The Neumann gap of a polyomino of 23 squares

· · · A B · · ·
· C · D E · F ·
G H I J K L M N
O · P · · Q R ·
S · T U · V · ·
· · · W · · · ·

With ∂ψ/∂n = 0 on the boundary of these 23 unit squares, the continuum −∇² has λ₁ = 0. Bound λ₂. Does the Payne–Weinberger bound for convex regions survive?

Bounds are rounded outwards (lower ones down, upper ones up). Widths and ratios come from the printed bounds.

Let m be the mean of ψ on a square. Over adjacent pairs, Σ(m − m′)² ≤ ∫|∇ψ|², and the variance within the squares is at most ∫|∇ψ|²/π². Adding the variances between and within them gives 1/λ₂ ≤ 1/a + 1/π², where a is the gap of the squares' graph Laplacian.

Dropping BE, EK and QR leaves a tree. Join every pair of squares by its path. By Cauchy–Schwarz, 23/a is at most the largest total length of the paths through one link.

link | smaller side | sizes | each side's summed distances to it | total length
IJ | CGHIOPSTUW | 10, 13 | 22, 33 | 10×13 + 13×22 + 10×33 = 746
JK | FKLMNQRV | 8, 15 | 17, 40 | 8×15 + 15×17 + 8×40 = 695
KL | FLMNQRV | 7, 16 | 10, 55 | 7×16 + 16×10 + 7×55 = 657
HI | CGHOS | 5, 18 | 7, 56 | 5×18 + 18×7 + 5×56 = 496
LM | FMNR | 4, 19 | 3, 74 | 4×19 + 19×3 + 4×74 = 429
IP | PTUW | 4, 19 | 6, 58 | 4×19 + 19×6 + 4×58 = 422
DJ | ABDE | 4, 19 | 4, 57 | 4×19 + 19×4 + 4×57 = 380
PT | TUW | 3, 20 | 3, 77 | 3×20 + 20×3 + 3×77 = 351
GH | GOS | 3, 20 | 3, 75 | 3×20 + 20×3 + 3×75 = 345
TU | UW | 2, 21 | 1, 97 | 2×21 + 21×1 + 2×97 = 257
GO | OS | 2, 21 | 1, 95 | 2×21 + 21×1 + 2×95 = 253
LQ | QV | 2, 21 | 1, 78 | 2×21 + 21×1 + 2×78 = 219
AD | AB | 2, 21 | 1, 77 | 2×21 + 21×1 + 2×77 = 217
UW | W | 1, 22 | 0, 118 | 22 + 118 = 140
OS | S | 1, 22 | 0, 116 | 22 + 116 = 138
QV | V | 1, 22 | 0, 99 | 22 + 99 = 121
AB | B | 1, 22 | 0, 98 | 22 + 98 = 120
FM | F | 1, 22 | 0, 95 | 22 + 95 = 117
MN | N | 1, 22 | 0, 95 | 22 + 95 = 117
MR | R | 1, 22 | 0, 95 | 22 + 95 = 117
CH | C | 1, 22 | 0, 80 | 22 + 80 = 102
DE | E | 1, 22 | 0, 79 | 22 + 79 = 101

So a ≥ 23/746 and λ₂ ≥ 0.0307. The full Laplacian has the diagonal (2, 2, 1, 3, 3, 1, 2, 3, 3, 3, 3, 3, 4, 1, 2, 2, 3, 2, 1, 2, 2, 1, 1). With 0.0595 taken off it, the pivots are 1.94, 1.43, 0.941, 2.24, 1.41, 0.941, 1.94, 1.36, 2.21, 1.78, 1.08, 2.01, 2.38, 0.520, 1.12, 1.09, 2.19, 0.251, −0.132, 2.13, 1.47, 0.245, 0.00058. Only S's is negative, so a > 0.0595 and λ₂ ≥ 0.0591. From above, try a bilinear ψ with these corner values:

  ·   ·   ·  −5  −5  −5   ·   ·   ·
  ·  15  16  −4  −5  −6 −21 −20   ·
 19  17  14   2  −4 −10 −19 −21 −21
 20  19  12   7  −4 −14 −18 −21 −22
 22  22  13  14  16 −19 −19 −20   ·
 23  23  15  16  16 −20 −20   ·   ·
  ·   ·   ·  17  17   ·   ·   ·   ·

Summed from A to W, ∫|∇ψ|² = (4 + 4 + 22 + 172 + 112 + 12 + 28 + 166 + 496 + 496 + 424 + 292 + 40 + 4 + 40 + 156 + 94 + 28 + 6 + 30 + 16 + 6 + 6)/6 = 1327/3, ∫ψ² = (814 + 994 + 8656 + 352 + 1456 + 14766 + 12670 + 8728 + 2992 + 244 + 2512 + 8512 + 14062 + 16258 + 15520 + 4830 + 11068 + 13702 + 18228 + 7584 + 8656 + 13692 + 9804)/36 = 49025/9 and ∫ψ = 0. Without its mean, ψ gives λ₂ ≤ 0.0813. On triangles of diameter h, Crouzeix–Raviart elements with Liu's correction, and conforming linear ones, give these lower and upper bounds:

h | edges | lower | upper | width/upper | time
1 | 159 | 0.0635 | 0.0840 | 24% | 10 ms
1/2 | 594 | 0.0693 | 0.0777 | 11% | 30 ms
1/4 | 2292 | 0.0717 | 0.0752 | 4.7% | 50 ms
1/8 | 9000 | 0.0727 | 0.0742 | 2.0% | 0.5 s (also bounding λ₃ to λ₆)

The farthest corners are 8 apart across and 3 in height. For a convex region, Payne and Weinberger would give λ₂ ≥ π²/73 = 0.135. Here that is false: it is 1.82 times the upper bound 0.0742, and the bilinear trial state already refutes it.